Building a superpotential for a potential that changes its power, one function at a time

In the continuum in three dimensions, H = −∇² + V(r) (ħ = 1, mass ½), with V(r) = 0.5r³/(1 + r). Bound the lowest level E with ℓ = 0 and with ℓ = 1 by factorizing H. Errors are relative to the kinetic energy.

Bounds are rounded outwards (lower ones down, upper ones up); bounds on L may have an extra margin. Errors come from the printed numbers, unless stated otherwise.

For ℓ = 0 and any φ(r), let A = d/dr − 1/r + φ. On reduced radial functions H = A†A + L, where L = V + φ′ + 2φ/r − φ², so E ≥ inf L (Barta), as A†A ≥ 0. If the solution of Au = 0 has a finite norm and energy, it gives the upper bound ⟨L⟩. Maximizing inf L is a convex problem. Of 33 candidate terms, each step adds the one that does best and can be rounded and proved in interval arithmetic, with near ties going to the shorter formula. A few of the others, picked by rank, are compared with it, using unrounded and uncertified optima. The tables give each step's bounds, L at a few radii, and the time to round and prove the lower bound. Errors are measured from the middle of the node count's interval.

1. Alone, r leaves an error of 4.3%. Using r/√(25 + r²) instead would make it 2.4 times as large, and using r/(25 + r²) instead would make it 3.8 times as large. With φ = 0.6r, L = 1.8 − 0.36r² + 0.5r³/(1 + r) ≥ 1.664, tightest at r ≈ 1.5. Here u = r exp(−0.3r²).
2. Adding r/(4 + r²) removes 95% of the error. That gain would be 94% as large with r e^(−0.25r²), under 1% with e^(−r) and under 1% with a constant. With φ = 0.656r − 0.317r/(4 + r²), L = 1.968 − 0.430336r² + 0.5r³/(1 + r) − 0.951/(4 + r²) + 0.415904r²/(4 + r²) + 0.533511r²/(4 + r²)² ≥ 1.7019, tightest at r ≈ 1.0 and 2.2. Here u = r (4 + r²)^(0.1585) exp(−0.328r²).
3. Adding r e^(−0.5r) removes 42% of the error. That gain would be 94% as large with r/(0.25 + r²), under 1% with e^(−r) and under 1% with a constant. With φ = 0.656r − 0.22r/(4 + r²) − 0.0334r e^(−0.5r), L = 1.968 − 0.430336r² + 0.5r³/(1 + r) − 0.1002e^(−0.5r) + 0.0167r e^(−0.5r) + 0.0438208r²e^(−0.5r) − 0.66/(4 + r²) + 0.28864r²/(4 + r²) − 0.00111556r²e^(−r) − 0.014696r²e^(−0.5r)/(4 + r²) + 0.3916r²/(4 + r²)² ≥ 1.7027, tightest at r ≈ 0, 0.92 and 2.2.
4. Adding r e^(−2r) removes 92% of the error. That gain would be 33% as large with r e^(−0.04r²). With φ = 0.66026r + 0.162r/(4 + r²) − 0.1761r e^(−0.5r) + 0.04325r e^(−2r), φ′ = 0.66026 − 0.162(2 + r)(r − 2)/(4 + r²)² + 0.08805(r − 2)e^(−0.5r) + 0.04325(1 − 2r)e^(−2r) and L ≥ 1.703708, tightest at r ≈ 0.48, 1.2 and 2.6.
5. Adding r e^(−0.25r²) removes 35% of the error. That gain would be 34% as large with r/√(1 + r²). With φ = 0.6615r + 0.14r/(4 + r²) − 0.1753r e^(−0.5r) + 0.04424r e^(−2r) + 0.003309r e^(−0.25r²), φ′ = 0.6615 − 0.14(2 + r)(r − 2)/(4 + r²)² + 0.08765(r − 2)e^(−0.5r) + 0.04424(1 − 2r)e^(−2r) + 0.0016545(2 − r²)e^(−0.25r²) and L ≥ 1.70374, tightest at r ≈ 0.71, 1.4 and 2.5.

A validated node count gives 1.703800446 < E < 1.703800448, with a kinetic energy near 0.920.
step | lower | error | upper | error | L(0.2) | L(0.81) | L(1.4) | L(2.1) | L(3) | time
1 | 1.664 | 4.3% | 1.70472 | 0.10% | 1.789 | 1.711 | 1.666 | 1.706 | 1.935 | 10 ms
2 | 1.7019 | 0.21% | 1.7038033 | 0.00031% | 1.7241 | 1.7030 | 1.7029 | 1.7022 | 1.7132 | 20 ms
3 | 1.7027 | 0.12% | 1.7038027 | 0.00024% | 1.7083 | 1.7029 | 1.7036 | 1.7028 | 1.7139 | 40 ms
4 | 1.703708 | 0.010% | 1.703800499 | 5.7×10⁻⁶% | 1.703906 | 1.703754 | 1.703725 | 1.703862 | 1.704343 | 90 ms
5 | 1.70374 | 0.0066% | 1.703800475 | 3.0×10⁻⁶% | 1.70496 | 1.703749 | 1.703741 | 1.703783 | 1.704184 | 0.1 s

Refitting without one term multiplies the final unrounded error by 1100 (r), 6.1 (r/(4 + r²)), 22 (r e^(−0.5r)), 18 (r e^(−2r)) and 1.6 (r e^(−0.25r²)). At step 5 the dual optimum (uncertified), the lowest-energy distribution that these terms can't rule out, puts probabilities 0.27, 0.56 and 0.17 at r ≈ 0.655, 1.50 and 2.51. Its ⟨r⟩ ≈ 1.44 and ⟨V⟩ ≈ 0.784 compare with the true 1.44 and 0.783.

For ℓ = 1, L = V + φ′ + 4φ/r − φ².

1. Alone, r leaves an error of 2.3%. Using r/√(25 + r²) instead would make it 3.5 times as large, and using r/(25 + r²) instead would make it 5.9 times as large. With φ = 0.62r, L = 3.1 − 0.3844r² + 0.5r³/(1 + r) ≥ 2.894, tightest at r ≈ 1.9. Here u = r² exp(−0.31r²).
2. Adding r/√(4 + r²) removes 96% of the error. That gain would be 98% as large with r/(4 + r²). With φ = 0.6916r − 0.1884r/√(4 + r²), L = 3.458 − 0.47831056r² − 0.942/√(4 + r²) + 0.26059488r²/√(4 + r²) + 0.5r³/(1 + r) − 0.03549456r²/(4 + r²) + 0.1884r²/(4 + r²)^(3/2) ≥ 2.9287, tightest at r ≈ 1.6. Here u = r² exp(0.1884√(4 + r²) − 0.3458r²).
3. Adding r e^(−r²) removes 89% of the error. That gain would be 82% as large with r/(1 + r²). With φ = 0.69134r − 0.18807r/√(4 + r²) − 0.00625r e^(−r²), φ′ = 0.69134 − 0.75228/(4 + r²)^(3/2) + 0.00625(2r² − 1)e^(−r²) and L ≥ 2.92999, tightest at r ≈ 1.2, 2.0 and 2.7.

A validated node count gives 2.93015313 < E < 2.93015314, with a kinetic energy near 1.57.
step | lower | error | upper | error | L(0.6) | L(1.3) | L(1.9) | L(2.5) | L(4) | time
1 | 2.894 | 2.3% | 2.93083 | 0.043% | 3.029 | 2.928 | 2.895 | 2.930 | 3.350 | 5 ms
2 | 2.9287 | 0.093% | 2.9301549 | 0.00011% | 2.9516 | 2.9299 | 2.9290 | 2.9294 | 2.9320 | 30 ms
3 | 2.92999 | 0.010% | 2.930153190 | 3.5×10⁻⁶% | 2.93436 | 2.93002 | 2.93000 | 2.93001 | 2.93491 | 60 ms

At step 3 the dual optimum (uncertified), the lowest-energy distribution that these terms can't rule out, puts probabilities 0.36, 0.40 and 0.24 at r ≈ 1.17, 2.05 and 2.74. Its ⟨r⟩ ≈ 1.90 and ⟨V⟩ ≈ 1.36 compare with the true 1.90 and 1.36.

These factorizations alone put the excitation energy between 1.22618 and 1.22642.